The dipole moment μ_y of luminol from density matrices under an energy cap

Luminol, C₈H₇N₃O₂, has the SMILES Nc1cccc2c(=O)[nH][nH]c(=O)c12, whose order numbers its heavy atoms. It is held planar, with these (y, z) in Å: N1 (−1.36, −2.35), C2 (−0.26, −1.54), C3 (1.04, −2.10), C4 (2.17, −1.29), C5 (2.06, 0.10), C6 (0.79, 0.68), C7 (0.71, 2.16), O8 (1.67, 2.92), N9 (−0.57, 2.66), N10 (−1.72, 1.88), C11 (−1.71, 0.51), O12 (−2.80, −0.09), C13 (−0.38, −0.12), H on N1 (−1.26, −3.35), H on N1 (−2.28, −1.91). The other hydrogens lie on the outer bisectors, with C–H = 1.09 Å and N–H = 1.01 Å. Ĥ is the Coulomb Hamiltonian of 8 of its 16 valence π electrons (84 electrons in all are frozen) in 8 orbitals: π₅² π₆² π₇² π₈² of Hartree–Fock (RHF) in 6-31G, and the lowest 4 of the 5 virtual π combinations closest to the STO-3G space. Its rounded integrals define a finite-basis problem, not the continuum one. Energies are in mEh, with totals counted from E(RHF) = −619.836 Eh. The Fock levels are π₅ −457 (34% on N1), π₆ −371, π₇ −356, π₈ −303 (26% on N1), π₉ 128 (19% on C6), π₁₀ 184 (23% on C2), π₁₁ 278 (23% on C11) and π₁₂ 308. Percentages are uncertified weights of orbitals on atoms and, below, of vectors in excitations i → a of the RHF determinant (only the largest are listed).

ψ is the lowest of 1764 ¹A′ states (in Cs), and A is the dipole moment μ_y, Σqy over all charges q, about the centre of nuclear charge (in D). Operators are projected on these states. Enclose ⟨A⟩ in ψ by semidefinite programs over the 1108 elements of the one- and two-electron density matrices, given the electron number N, the spin S and an upper bound U on the energy. Bounds are rounded outwards. Widths are taken from the printed bounds; other table entries, intermediate steps and diagnostics use unrounded values.

The one-electron matrix of A has the rounded eigenvalues −9.45, −8.41, −5.79, −3.27, −0.95, 3.46, 5.3, 9.14, and the frozen electrons add 6.77. Filling the unrounded ones from either end with 4 pairs gives A₋ = −47.1 ≤ A ≤ A₊ = 40.7. Shell by shell, RHF gives 6.772 (frozen electrons) − 2×2.149 (π₅) − 2×3.304 (π₆) + 2×3.356 (π₇) − 2×1.596 (π₈) ≈ −0.61. Every state has ⟨O†O⟩ ≥ 0 for O ~ aa (D), a†a† (Q) and a†a (G), and ⟨O†O + OO†⟩ ≥ 0 for aaa (T1). For O ~ a†a that keep its spin and spatial symmetry, the eigenstate ψ also obeys 28 Brillouin equations ⟨[Ĥ, O]⟩ = 0 (B) and, being the lowest, stability, ⟨[O†, [Ĥ, O]]⟩ ≥ 0 (St). So ⟨A⟩ lies between the extremes of A over all density matrices that pass these tests and have ⟨Ĥ⟩ ≤ U; no gap is needed. With U = −42.65, from full CI, verified dual solutions give these intervals, whose widths are in units of 0.132, the distance from RHF's −0.614 to the uncertified true −0.746:
conditions | largest block | seconds | energy ≥ | ⟨A⟩ | width
D and occupations ≤ 2 | 36 | 1.1 | −1446 | [−41.1, 37.1] | 590
DQ | 36 | 1.4 | −293 | [−11.9, 7.6] | 150
DQG | 64 | 4.1 | −53 | [−3.4, 1.8] | 39
DQG + B | 64 | 4.1 | −53 | [−1.6, 0.0] | 12
DQG + T1 | 168 | 14 | −45.5 | [−2.2, 0.6] | 21
DQG + T1 + B | 168 | 9.9 | −45.5 | [−1.12, −0.42] | 5.3

B removes 69% of the DQG width. It cannot raise the energy bound, since the relaxed set is closed under orbital rotations. T1 takes the distance from that bound to U from 10.35 to 2.85, for which a square-root law predicts a width of 5.2×√(2.85/10.35) ≈ 2.7; it is 2.8. Keeping occupations between 0 and 2, DQG + B gives [−1.9, 0.6] without D, [−2.1, 0.3] without Q and [−10.3, 5.1] without G.

On states of this N and S, with the squares O†O sorted by O's spin, the DQG certificates read, with rounded multipliers, A + 3.4 ⪰ 0.130(U − Ĥ) + squares, whose mean in ψ includes 50% from singlet G, 20% from triplet G and 13% from singlet Q; and 1.8 − A ⪰ 0.127(U − Ĥ) + squares, whose mean in ψ includes 49% from singlet G, 21% from triplet G and 13% from singlet D. DQG's extreme one-electron density matrices (uncertified) differ most in:
element | of A | at the minimum | in ψ | at the maximum
π₆–π₉ | 3.3 | −0.091 | −0.014 | 0.097
π₈–π₉ | 1.98 | −0.080 | −0.012 | 0.075
π₈–π₁₀ | 2.37 | −0.070 | 0.014 | 0.064
π₈–π₁₁ | 2.43 | −0.053 | 0.012 | 0.076
The minimum has |⟨[Ĥ, O]⟩| = 90 for the rotation of π₆ into π₉, and a violated doublet T1 condition, led by a(π₈) a(π₈) a(π₁₁). The maximum has |⟨[Ĥ, O]⟩| = 100 for the rotation of π₆ into π₉, and a violated doublet T1 condition, led by a(π₇) a(π₇) a(π₁₂).

Looser caps give these intervals, beside the extremes over genuine states under the same cap:
cap U | all ¹A′ states (uncertified) | DQG | DQG + B | DQG + B + St
none | – | [−47.1, 40.7] | [−41.0, 31.5] | [−22.2, 16.9]
0 (RHF) | [−6.1, 4.5] | [−6.8, 5.2] | [−3.1, 1.4] | [−3.1, 1.4]
−40.8 (CISD) | [−1.8, 0.3] | [−3.6, 2.1] | [−1.7, 0.1] | [−1.7, 0.1]
−42.65 (full CI) | [−0.82, −0.67] | [−3.4, 1.8] | [−1.6, 0.0] | [−1.6, 0.0]

Under the RHF and CISD caps, DQG + B gives a narrower interval than perfect knowledge of which density matrices belong to states would. With no cap, B and St leave 45% of DQG's interval, and B alone 83%. Every interval contains the RHF value, −0.614, so the direction of the correlation shift is not decided. ⟨A⟩ is negative, as DQG + T1 + B is the first to prove.